Exact dimer ground states of a spin-(1, 1, ½, ½) chain with two dimers per cell

Each cell n ∈ ℤ has spins aₙ, bₙ, cₙ and dₙ of lengths 1, 1, ½ and ½ (ħ = 1), in that order. With Tₙ = aₙ + bₙ and Uₙ = cₙ + dₙ,

H = D + λV, D = Σₙ [0.5 Tₙ² + 0.5 Uₙ²], V = Σₙ [dₙ·Tₙ₊₁ + aₙ·Uₙ + aₙ₊₁·Uₙ + cₙ₊₁·Uₙ].

Singlets on these dimers have energy 0. Bracket the range −λ₋ ≤ λ ≤ λ₊ in which no state is lower.

Bounds are rounded outwards (lower ones down, upper ones up), but values after ≈ are rounded to the nearest. Percentages come from the printed bounds.

If C is a spin, or a sum of spins, outside a dimer of total spin T, and has length at most ℓ, then −r T²/2 ≤ C·T ≤ ℓ T²/2, with r = 1 for ℓ = ½ and ℓ + 1 otherwise, the triplet being the worst case. H ≥ 0 as long as each dimer's term in D pays for its terms in λV.

For λ > 0, the terms of V, grouped by dimer, obey dₙ₋₁·Tₙ ≥ −Tₙ²/2 and (aₙ + aₙ₊₁ + cₙ₊₁)·Uₙ ≥ −(7/2) Uₙ²/2, so λ₊ ≥ 2/7. H is also the sum of the translates of

0.5 T₂² + (1/3) U₁² + (1/6) U₂² + λ[d₁·T₂ + a₂·U₂ + a₂·U₁ + c₂·U₁],

which on c₁…d₂ first turns negative at |λ| = 0.6258 for total spin 0, 0.4639 for 1, 0.6672 for 2 and 3.0639 for 3 (and no sooner for any other), so λ₊ ≥ 0.463.

Any state with ⟨λV⟩ < 0 wins once |λ| > ⟨D⟩/|⟨V⟩|. Trial states that gained little or nothing are left out. As a product state that repeats every two cells, couple c₁ with c₂ to a singlet, so that ⟨c₁·c₂⟩ = −3/4; couple d₁ + b₂ (spin 3/2) with a₂ to total spin ½, pointing up, so that ⟨d₁·a₂⟩ = −5/6, ⟨a₂·b₂⟩ = −5/3, ⟨dᶻ₁⟩ = 5/18, ⟨bᶻ₂⟩ = 5/9 and ⟨aᶻ₂⟩ = −1/3; likewise d₂ + b₃ with a₃, pointing up. Per cell this has ⟨D⟩ = 13/12 and ⟨V⟩ = −353/216, so λ₊ ≤ 234/353 ≈ 0.6629. The best state of a finite run, with singlets elsewhere, gives λ₊ ≤ 0.6034 on a₁…b₂ (total spin 1), 0.5537 on a₁…d₂ (1) and 0.5454 on c₁…d₃ (1). Matrix-product states of bond dimension χ give λ₊ ≤ 0.7280/1.3731 ≤ 0.5302 (χ = 8), 0.6663/1.2796 ≤ 0.5208 (χ = 16) and 0.6695/1.2880 ≤ 0.5198 (χ = 32). The shares printed above for c₁…d₂ are rounded, so its optimized bound below is higher. Sharing each term among its copies in a cluster, equally or optimally, gives these lower bounds on λ₊:

best cluster tried of each length | equal shares | optimized | short of 0.5198 by | time
c₁…d₂ | 0.426 | 0.464 | 11% | 0.03 s
b₁…d₂ | 0.426 | 0.464 | 11% | 0.04 s
c₁…b₃ | 0.412 | 0.467 | 10% | 0.1 s
c₁…c₃ | 0.3409 | 0.474 | 8.8% | 0.5 s
c₁…d₃ | 0.423 | 0.492 | 5.3% | 3 s

So 0.492 ≤ λ₊ ≤ 0.5198. The lower bound comes from the row c₁…d₃, and the upper from the state with χ = 32, by separate certificates that are not printed.

For λ < 0, the terms of −V, grouped by dimer, obey −dₙ₋₁·Tₙ ≥ −(1/2) Tₙ²/2 and −(aₙ + aₙ₊₁ + cₙ₊₁)·Uₙ ≥ −(5/2) Uₙ²/2, so λ₋ ≥ 2/5. H is also the sum of the translates of

0.5 T₂² + 0.25 U₁² + 0.25 U₂² + λ[d₁·T₂ + a₂·U₂ + a₂·U₁ + c₂·U₁],

which on c₁…d₂ first turns negative at |λ| = 0.6233 for total spin 1, 0.5786 for 2, 0.8042 for 3 and 1.1429 for 4 (and no sooner for any other), so λ₋ ≥ 0.578.

As a product state that repeats every cell, couple a₁ + d₁ (spin 3/2) with b₁ to total spin ½, pointing up, so that ⟨a₁·b₁⟩ = −5/3, ⟨b₁·d₁⟩ = −5/6, ⟨aᶻ₁⟩ = 5/9, ⟨dᶻ₁⟩ = 5/18 and ⟨bᶻ₁⟩ = −1/3; point c₁ up. Per cell this has ⟨D⟩ = 11/9 and ⟨V⟩ = 269/162, so λ₋ ≤ 198/269 ≈ 0.7361. Matrix-product states give λ₋ ≤ 1.3996/2.3091 ≤ 0.6062 (χ = 4) and 1.3001/2.1848 ≤ 0.5951 (χ = 8). The shares printed above for c₁…d₂ are rounded, so its optimized bound below is higher. Clusters give these lower bounds on λ₋:

best cluster tried of each length | equal shares | optimized | short of 0.5951 by | time
c₁…d₂ | 0.578 | 0.579 | 2.7% | 0.04 s
b₁…d₂ | 0.578 | 0.579 | 2.7% | 0.05 s
c₁…b₃ | 0.560 | 0.581 | 2.4% | 0.2 s
c₁…c₃ | 0.473 | 0.583 | 2.0% | 0.5 s
c₁…d₃ | 0.560 | 0.5881 | 1.2% | 3 s

So 0.5881 ≤ λ₋ ≤ 0.5951. The lower bound comes from the row c₁…d₃, and the upper from the state with χ = 8, by separate certificates that are not printed.